Spin conditions in density-matrix bounds: CoC⁺, (10e, 7o)

The bond length is set to 1.60 Å. H is the Coulomb Hamiltonian of 10 electrons in the 7 natural orbitals of a CASSCF/cc-pVDZ solution, averaged equally over ³A₁ and ¹A₁, with 11 inner orbitals (7 a₁, 2 b₁, 2 b₂) kept full. This finite model is defined by its integrals in double precision, and its lower bounds say nothing about the continuum.

Orbitals (C2v labels; main atomic weights):
1 (a₂): Co 3dδ
2 (b₁), 3 (b₂): Co 3dπ
4 (a₁): σ; C 2p 70%, Co 3d 26%
5 (a₁): σ*; Co 3d 61%, Co 4s 22%
6 (a₁): Co 3dδ
7 (a₁): σ*; Co 4s 56%, Co 3d 11%, non-valence 19%

The determinant Φ with occupations |2222110⟩ and unpaired spins up lies at −1418.7072 hartree. E is H's lowest triplet eigenvalue, in millihartree (mEh) from there, and −E will be called the correlation energy. How much does each way of imposing the spin tighten the lower bound, and can the bounds order the triplet and the singlet of this H?

Energy bounds are rounded outwards (lower ones down, upper ones up). The gaps and percentages that follow come from the printed numbers, and are rounded up where marked ≤.

⟨H⟩ is linear in the one- and two-electron density matrices (the moments), so its minimum under conditions that every state obeys is a lower bound, here certified in interval arithmetic. The minimizing moments are called the optimum. With annihilators a, occupations n = a†a and their total N, ⟨B†B⟩ ≥ 0 for any linear combination B of monomials aa (D), a†a† (Q) or a†a (G). For aaa (T1) or a†aa (T2), the three-electron terms cancel in ⟨B†B + BB†⟩ ≥ 0. T2′ is ⟨B†B + CC†⟩ ≥ 0, where C is of type a†aa and B adds single annihilators to it.

Full CI (45 ³A₁ functions) gives a state Ψ with the leading weights |2222110⟩ 0.959, |2221111⟩ 0.020, |2220112⟩ 0.011, |2221210⟩ 0.0044, |2220211⟩ 0.0041, |2222011⟩ 0.00091 and occupations 2.000, 2.000, 2.000, 1.946, 1.008, 1.000, 0.048. Ψ proves E ≤ −32.770 and is numerically exact, so a lower bound's gap to that is its own slack. The lowest singlet (¹A₁, led by |2222110⟩ 0.945, |2221111⟩ 0.014) is at most 25.905 and the lowest quintet (⁵B₁, led by |2122111⟩ 0.500, |1212121⟩ 0.388) is at most 278.2.

With only ⟨X(N − 10)⟩ = 0, for X = 1 or a†a, every spin is admitted. ⟨X(S_z − 1)⟩ = 0 admits every S ≥ 1. ⟨S²⟩ = 2 on spin-averaged moments admits mixtures, such as 2/3 singlet and 1/3 quintet (2/3×0 + 1/3×6 = 2). Those trial states give 2/3×25.905 + 1/3×278.2 ≈ 110.0, which is above E, so this mixture does no harm. One can also fix ⟨S²⟩ together with any S_z of the triplet. In the top component, S_z = 1, which is Ψ's and has 6 ↑ and 4 ↓ electrons, ⟨S₋S₊⟩ = 2 − 1×2 = 0, so ⟨XS₊⟩ = 0 as well.

Lower bounds on E, with gaps over the correlation energy:
imposed | moments | DQG | DQG+T1 | DQG+T1+T2′ | seconds | ⟨S²⟩ at DQG
no spin | 215 | −39.20 (20%) | −35.59 (8.6%) | −32.886 (0.35%) | 0.1/0.2/0.8 | 1.97
S², averaged | 215 | −39.08 (19%) | −35.50 (8.3%) | −32.885 (0.35%) | 0.07/0.2/0.7 | 2.00
S_z = 1 alone | 513 | −32.843 (0.22%) | −32.812 (0.13%) | −32.771 (≤ 0.0031%) | 0.3/0.5/3.4 | 2.00
S², S_z = 0 | 513 | −37.80 (15%) | −34.98 (6.7%) | −32.818 (0.15%) | 0.3/0.5/3.6 | 2.00
S², S_z = 1, S₊ | 513 | −32.841 (0.22%) | −32.812 (0.13%) | −32.771 (≤ 0.0031%) | 0.3/0.5/3.5 | 2.00

The top component closes 99% of the averaged DQG gap. In a true triplet, the projection theorem gives that component's n↑, n↓ = n/2 ± 1/2 ⟨s·S⟩ for an orbital with occupation n and spin s. At the DQG optima (uncertified):
orbital | n↑, n↓ in Ψ | top component | averaged n | averaged ⟨s·S⟩ | implied n↑, n↓
1 | 1.000, 1.000 | 1.000, 0.999 | 1.944 | 0.054 | 0.999, 0.945
2 | 1.000, 1.000 | 1.000, 1.000 | 1.996 | 0.002 | 0.999, 0.997
3 | 1.000, 1.000 | 1.000, 1.000 | 1.996 | 0.002 | 0.999, 0.997
4 | 0.980, 0.966 | 0.980, 0.966 | 1.939 | 0.013 | 0.976, 0.963
5 | 0.989, 0.019 | 0.989, 0.019 | 1.043 | 0.940 | 0.992, 0.052
6 | 0.999, 0.001 | 0.999, 0.002 | 1.023 | 0.984 | 1.004, 0.020
7 | 0.033, 0.014 | 0.033, 0.015 | 0.059 | 0.005 | 0.032, 0.027
No triplet has n₆↑ = 1.004.

Even in the top component, the DQG optimum violates T1, for example on orbitals 2 [Co 3dπ], 5 [σ*], 6 [Co 3dδ] and 7 [σ*]. Take B₁ = a₆↓a₅↓a₂↓ and B₂ = a₇↓a₅↓a₂↓ (braces are anticommutators).
rounded mean of | Ψ | DQG
{B₁†, B₁} = n₂↓n₅↓n₆↓ + (1−n₂↓)(1−n₅↓)(1−n₆↓) = 1 − n₂↓ − n₅↓ − n₆↓ + n₂↓n₅↓ + n₂↓n₆↓ + n₅↓n₆↓ | 0.00007 | 0.00012
{B₂†, B₂} = n₂↓n₅↓n₇↓ + (1−n₂↓)(1−n₅↓)(1−n₇↓) | 0.00006 | 0.00000
{B₁†, B₂} = [n₂↓n₅↓ − (1−n₂↓)(1−n₅↓)]a†₆↓a₇↓ = −(1 − n₂↓ − n₅↓)a†₆↓a₇↓ | 0.00007 | 0.00008
For B = B₁ − 2B₂, the last column gives ⟨B†B + BB†⟩ = 0.00012 + 4×0.00000 − 4×0.00008 = −0.00020, against 0.00003 in Ψ. Alone, this 2×2 block gains next to nothing.

There too, the DQG optimum violates T2, for example on orbitals 1, 6 [Co 3dδ] and 7 [σ*]. For B = a†₇↑a₆↓a₁↓, {B†, B} = n₁↓n₆↓(1−n₇↑) + (1−n₁↓)(1−n₆↓)n₇↑ = n₇↑ + n₁↓n₆↓ − n₁↓n₇↑ − n₆↓n₇↑ has the mean 0.00024 in Ψ, but −0.00016 in that optimum. Alone, this inequality gives E ≥ −32.839, closing 2.8% of the gap.

With averaged moments, the DQG optimum violates T1, for example on orbitals 4 [σ] and 5, 7 [σ*]. For B = a₇↑a₅↑a₄↑, {B†, B} = n₄↑n₅↑n₇↑ + (1−n₄↑)(1−n₅↑)(1−n₇↑) = 1 − n₄↑ − n₅↑ − n₇↑ + n₄↑n₅↑ + n₄↑n₇↑ + n₅↑n₇↑ has the mean 0.001 in the averaged Ψ, but −0.005 in that optimum.

The singlet is bounded with averaged moments and ⟨S²⟩ = 0. With the top component's bounds and the two trial energies, that encloses its height above the triplet.
conditions | singlet ≥ | at least | at most
DQG | 20.68 | 20.68 − (−32.770) = 53.450 | 25.905 − (−32.841) = 58.746
DQG+T1 | 24.091 | 24.091 − (−32.770) = 56.861 | 25.905 − (−32.812) = 58.717
DQG+T1+T2′ | 25.785 | 25.785 − (−32.770) = 58.555 | 25.905 − (−32.771) = 58.676
DQG proves that the triplet is the lower of the two in these orbitals, and the last rung pins the splitting to a width of 0.121, or 0.21% of the trial energies' difference.